Frustrating spins 1/2 on a 2×6 grid

All 12 sites have spin s = 1/2. H = Σ J Sᵢ·Sⱼ over 16 bonds:
J = 2 on 1–2, 2–3, 4–5, 5–6, 7–8, 8–9, 10–11, 11–12
J = −1 on 1–7, 3–4, 6–12, 9–10
J = x on 2–8, 3–9, 4–10, 5–11
As x rises from 0, bound the first point x* at which the ground state's total spin changes.

Bounds are rounded outwards (lower ones down, upper ones up), and the intercepts and slopes of the states' lines are rounded up. Percentages come from the printed bounds.

Write H = A + xB. For x ≤ 0, Lieb–Mattis applies to the sublattices {1,3,4,6,7,9,10,12} and {2,5,8,11}, of spins 8×1/2 = 4 and 4×1/2 = 2, so S = 2. Let E be the lowest energy with S = 2, and F that of the other 6 sectors. Certified diagonalization (<0.1 s) gives, at x = 0:
S | multiplets | energy ≥ | slope ⟨B⟩ ≤
0 | 132 | −8.215 | −0.152
1 | 297 | −8.210 | −0.357
2 | 275 | −8.548 | 0.410
3 | 154 | −5.782 | 0.714
4 | 54 | −2.939 | 0.891
5 | 11 | −0.001 | 1.001
The one sector left out has energy ≥ 2.999.

Split B into solvable pieces:
  S₂·S₈ ≥ −(1/2)×(1/2 + 1) = −0.75; likewise S₅·S₁₁
  S₃·S₉ ≥ −(1/2)×(1/2 + 1) = −0.75; likewise S₄·S₁₀
So B ≥ −2×0.75 − 2×0.75 = −3. By Weyl, F ≥ −8.215 − 3x while E's state at x = 0 gives E ≤ −8.547 + 0.41x, so x* ≥ 0.332/3.41 ≥ 0.0973.

E and F are concave, so they lie above their chords and below their states' lines ⟨A⟩ + x⟨B⟩. The spin holds while one of E's lines is under F's chords, and has changed once one of F's lines is under E's chords. A coarse scan first finds the spin changed at x = 0.5, so start there.
x = 0.5: E ≥ −8.406 with line −8.472 + 0.134x, and F ≥ −8.455 (S = 0) with line −8.06 − 0.787x.
  −8.472 + 0.134x minus F's chord is −0.257 at 0 and 0.05 at 0.5, so x* ≥ 0.5×0.257/0.307 ≥ 0.418.
  −8.06 − 0.787x minus E's chord is 0.488 at 0 and −0.0475 at 0.5, so x* ≤ 0.5×0.488/0.5355 ≤ 0.456.
x = 0.44: E ≥ −8.415 with line −8.491 + 0.175x, and F ≥ −8.41 (S = 0) with line −8.091 − 0.722x.
  [0, 0.44] is safe: at worst, at 0.44, −8.414 < −8.410.
  −8.491 + 0.175x minus F's chord is −0.004 at 0.44 and 0.0515 at 0.5, so x* ≥ 0.44 + 0.06×0.004/0.0555 ≥ 0.4443.
  −8.091 − 0.722x minus E's chord is 0.00632 at 0.44 and −0.046 at 0.5, so x* ≤ 0.44 + 0.06×0.00632/0.05232 ≤ 0.4473.
x = 0.449: E ≥ −8.4132 with line −8.4888 + 0.1687x, and F ≥ −8.4161 (S = 0) with line −8.0869 − 0.7327x.
  −8.4888 + 0.1687x minus F's chord is −0.004572 at 0.44 and 0.0030463 at 0.449, so x* ≥ 0.44 + 0.009×0.004572/0.0076183 ≥ 0.4454.
  −8.0869 − 0.7327x minus E's chord is 0.005712 at 0.44 and −0.0026823 at 0.449, so x* ≤ 0.44 + 0.009×0.005712/0.0083943 ≤ 0.4462.

So 0.4454 ≤ x* ≤ 0.4462. The width is 0.18% of the lower end, and Weyl's bound reached 22% of that end. To first order in x, S = 1 would cross at (−8.21 + 8.548)/(0.41 + 0.357) ≈ 0.441. Classical spins start to cant near 0.219. Further diagonalization finds a ground state with S = 0 at x = 0.448, 0.5, 1, 1.5, 2, 3, 5 and 10.